Model of an ion on its carrier and first blue sideband with a Kerr term: fifth level of a sector

A doublet (σz = ±1, σ₊ = σ₋† = |↑⟩⟨↓|) couples to an untruncated oscillator a. In units of a's quantum,
H = a†a + 1.5σz + 0.5a†²a² + 1.5(σ₊ + σ₋) + 0.8(a†σ₊ + aσ₋).
Enclose the fifth-lowest eigenvalue E among the states that H connects to |0,↑⟩ (no quanta).

Bounds are rounded outwards (lower ones down, upper ones up). Gaps and percentage errors come from the printed numbers.

aσ₋ annihilates |0,↑⟩, and σ₋ and a†σ₊ alternately generate |0,↑⟩, |0,↓⟩, |1,↑⟩, |1,↓⟩, |2,↑⟩, …. In this chain d(n) = ⟨n|H|n⟩ and β(n) = ⟨n−1|H|n⟩², counting sites from 0.
|j,↑⟩: d(2j) = 0.5j² + 0.5j + 1.5, β(2j) = 0.64j.
|j,↓⟩: d(2j+1) = 0.5j² + 0.5j − 1.5, β(2j+1) = 2.25.
Thus d = 1.5, −1.5, 2.5, −0.5, 4.5, 1.5, 7.5, 4.5, … and β = 0, 2.25, 0.64, 2.25, 1.28, 2.25, 1.92, 2.25, ….

For any weight q > 0, a link can lower the energy by at most qψ(n)² + (β/q)ψ(n−1)², by a completed square. So H ≥ diag R, with R(n) = d(n) − q(n) − β(n+1)/q(n+1) and q(0) = 0. For the tail, q(2j) = 1.25j and q(2j+1) = 0.75 give
R(2j) = 0.5j² + 0.5j + 1.5 − 1.25j − 3 = 0.5j² − 0.75j − 1.5,
R(2j+1) = 0.5j² + 0.5j − 1.5 − 0.75 − 0.512 = 0.5j² + 0.5j − 2.762.
Beyond site 9, R(n) ≥ R(10) = 7.25 ≥ x = 3.209, so there the pivots of H − x, eliminated inwards by p(n) = d(n) − x − β(n+1)/p(n+1), are at least q(n). From q(10) = 6.25, rounding down:
p(9): 5.291 − 3.2/6.25 → 4.779
p(8): 8.291 − 2.25/4.779 → 7.82
p(7): 1.291 − 2.56/7.82 → 0.963
p(6): 4.291 − 2.25/0.963 → 1.954
p(5): −1.709 − 1.92/1.954 → −2.692
p(4): 1.291 + 2.25/2.692 → 2.126
p(3): −3.709 − 1.28/2.126 → −4.312
p(2): −0.709 + 2.25/4.312 → −0.188
p(1): −4.709 + 0.64/0.188 → −1.305
p(0): −1.709 + 2.25/1.305 → 0.015
With four negative pivots, Sylvester's law of inertia allows at most four levels below x, so E ≥ 3.209.

Cutting the chain after site 9 can only raise each level (Ritz). At x = 3.211, rounding up:
p(9): 5.289 → 5.289
p(8): 8.289 − 2.25/5.289 → 7.864
p(7): 1.289 − 2.56/7.864 → 0.964
p(6): 4.289 − 2.25/0.964 → 1.955
p(5): −1.711 − 1.92/1.955 → −2.693
p(4): 1.289 + 2.25/2.693 → 2.125
p(3): −3.711 − 1.28/2.125 → −4.313
p(2): −0.711 + 2.25/4.313 → −0.189
p(1): −4.711 + 0.64/0.189 → −1.324
p(0): −1.711 + 2.25/1.324 → −0.011
Five are negative, so E < 3.211.

Likewise, with more digits and enough sites to converge, for levels 1 to 6:
level | uncoupled | lower | upper
1 | −1.5 | −2.2851 | −2.2850
2 | −0.5 | −1.2742 | −1.2741
3 | 1.5 | 0.6757 | 0.6758
4 | 1.5 | 2.0531 | 2.0532
5 | 2.5 | 3.2102 | 3.2103
6 | 4.5 | 3.6406 | 3.6407
Levels 5 and 6 stay at least 0.430 apart.

Levels 4 to 6 have the mean spacing D ≈ 0.794. Each row is a separate certificate, whose pivots keep more digits than the worked ones.
last site kept | lower (pivots) | upper (chain cut there) | gap/D | time
4 | 0.23 (tail) | 4.80 | 5.8 | 3 ms
5 | 0.75 (tail) | 3.23 | 3.1 | 4 ms
6 | 3.2065 | 3.2155 | 0.011 | 3 ms
8 | 3.2079 | 3.2105 | 0.0033 | 3 ms
9 | 3.210254 | 3.210275 | 2.6e-5 | 4 ms
11 | 3.2102653940 | 3.2102654021 | 1.0e-8 | 3 ms
(tail): set by the least R further out.

The uncertified eigenvector's largest weights are 77.9% on |1,↑⟩, 9.4% on |1,↓⟩ and 4.3% on |0,↓⟩, with ⟨a†a⟩ ≈ 0.988 and ⟨σz⟩ ≈ 0.688. Second-order perturbation theory about site 2 gives 2.5 + 0.64/4 + 2.25/3 ≈ 3.410, which is too high by 25% of D.